Quenched free energy of a disordered Ising ladder

Ising spins ± sit on an infinite two-leg ladder. A step adds a rung, with weight u if its spins are equal or v if not, times x and y for equal spins along the first and second leg. Steps are independently of type A with v = 3 or B with v = 2, equally likely, and x = 3, y = 2 and u = 1 throughout. Bound γ = lim ⟨ln Z⟩/N = −βf per step.

Bounds are rounded outwards (lower ones down, upper ones up), as are the least and greatest ratios below. Gaps come from the printed numbers.

The state is the last rung, parallel or opposite. From the old state (row) to the new (column), the transfer matrices are A = [7 15; 5 21] and B = [7 10; 5 14].

By Jensen, averaging Z itself bounds γ from above: (1/2)A + (1/2)B = [14 25; 10 35]/2 has the characteristic polynomial 2λ² − 49λ + 120 and top eigenvalue (49 + √1441)/4 ≈ 21.7401, so γ ≤ 3.0792. Multiplying each type's matrix by some c > 0 only adds ⟨ln c⟩ to γ, but can improve this annealed bound (Morita). Annealing shifts the types' frequencies to 0.578 and 0.422, and c = (3, 4) counters that. It gives [49 85; 35 119]/2, with eigenvalue 42 + 5√42 ≈ 74.4037, and subtracting (1/2) ln 3 + (1/2) ln 4 leaves γ ≤ 3.0671. Such weights on runs of 2, 3 and 4 steps give 3.0669748, 3.0669747 and 3.0669747. From below, ln Z is convex in the entries' logarithms, so each entry may be replaced by its geometric mean: [7 12.2474; 5 17.1464] has eigenvalue 21.3992, and γ ≥ 3.0633.

End the product of matrices with the column e = (3, 4), which doesn't change γ. A step M after the k steps W multiplies Z by a weighted mean of the ratios of WMe's components to We's, whatever came earlier. So the mean logarithms of the least and greatest ratio bound γ.
k = 0: Ae = (81, 99): 99/4 to 27; Be = (61, 71): 71/4 to 61/3. So (1/2) ln(99/4) + (1/2) ln(71/4) ≤ γ ≤ (1/2) ln 27 + (1/2) ln(61/3), or 3.042 ≤ γ ≤ 3.155.
k = 1: AAe = (2052, 2484): 276/11 to 76/3; ABe = (1492, 1796): 1796/99 to 1492/81; BAe = (1557, 1791): 1791/71 to 1557/61; BBe = (1137, 1299): 1299/71 to 1137/61. So (1/4) ln(276/11) + (1/4) ln(1796/99) + (1/4) ln(1791/71) + (1/4) ln(1299/71) ≤ γ ≤ (1/4) ln(76/3) + (1/4) ln(1492/81) + (1/4) ln(1557/61) + (1/4) ln(1137/61), or 3.063 ≤ γ ≤ 3.078.
k = 2: AAAe = (51624, 62424): 578/23 to 478/19; AABe = (37384, 45176): 18.186 to 18.219; ABAe = (37764, 45396): 25.276 to 25.311; ABBe = (27444, 32964): 18.354 to 18.395; BAAe = (39204, 45036): 25.145 to 25.180; BABe = (28404, 32604): 18.204 to 18.243; BBAe = (28809, 32859): 25.295 to 25.338; BBBe = (20949, 23871): 18.376 to 18.425. The unrounded ratios give 3.0665 ≤ γ ≤ 3.0684.
k = 3: AAAAe = (1297728, 1569024): 25.134 to 25.139; AAABe = (939328, 1135616): 18.191 to 18.196; AABAe = (945288, 1142136): 25.281 to 25.286; AABBe = (686568, 829464): 18.360 to 18.366; ABAAe = (949968, 1141776): 25.151 to 25.156; ABABe = (687888, 826704): 18.210 to 18.216; ABBAe = (694548, 834084): 25.302 to 25.308; ABBBe = (504708, 606036): 18.384 to 18.391; BAAAe = (985608, 1132056): 25.136 to 25.141; BAABe = (713448, 819384): 18.193 to 18.199; BABAe = (718308, 824364): 25.284 to 25.289; BABBe = (521748, 598716): 18.363 to 18.369; BBAAe = (724788, 826524): 25.153 to 25.159; BBABe = (524868, 598476): 18.213 to 18.219; BBBAe = (530253, 604071): 25.305 to 25.312; BBBBe = (385353, 438939): 18.387 to 18.395. The unrounded ratios give 3.06692 ≤ γ ≤ 3.06715.

Gaps are relative to the plain annealed bound's excess over the last row's midpoint, 0.0122.
k | sequences | γ ≥ | γ ≤ | gap | time
3 | 16 | 3.06692 | 3.06715 | 1.9% | <0.01 s
4 | 32 | 3.066968 | 3.066997 | 0.24% | <0.01 s
5 | 64 | 3.0669738 | 3.0669776 | 0.031% | <0.01 s
6 | 128 | 3.06697458 | 3.06697507 | 0.0040% | <0.01 s

The periodic chain AB = [124 280; 140 344] grows at 3.0662 per step, below γ. Long pure stretches, with eigenvalues 14 + 2√31 and (21 + √249)/2, give 3.0680, above γ.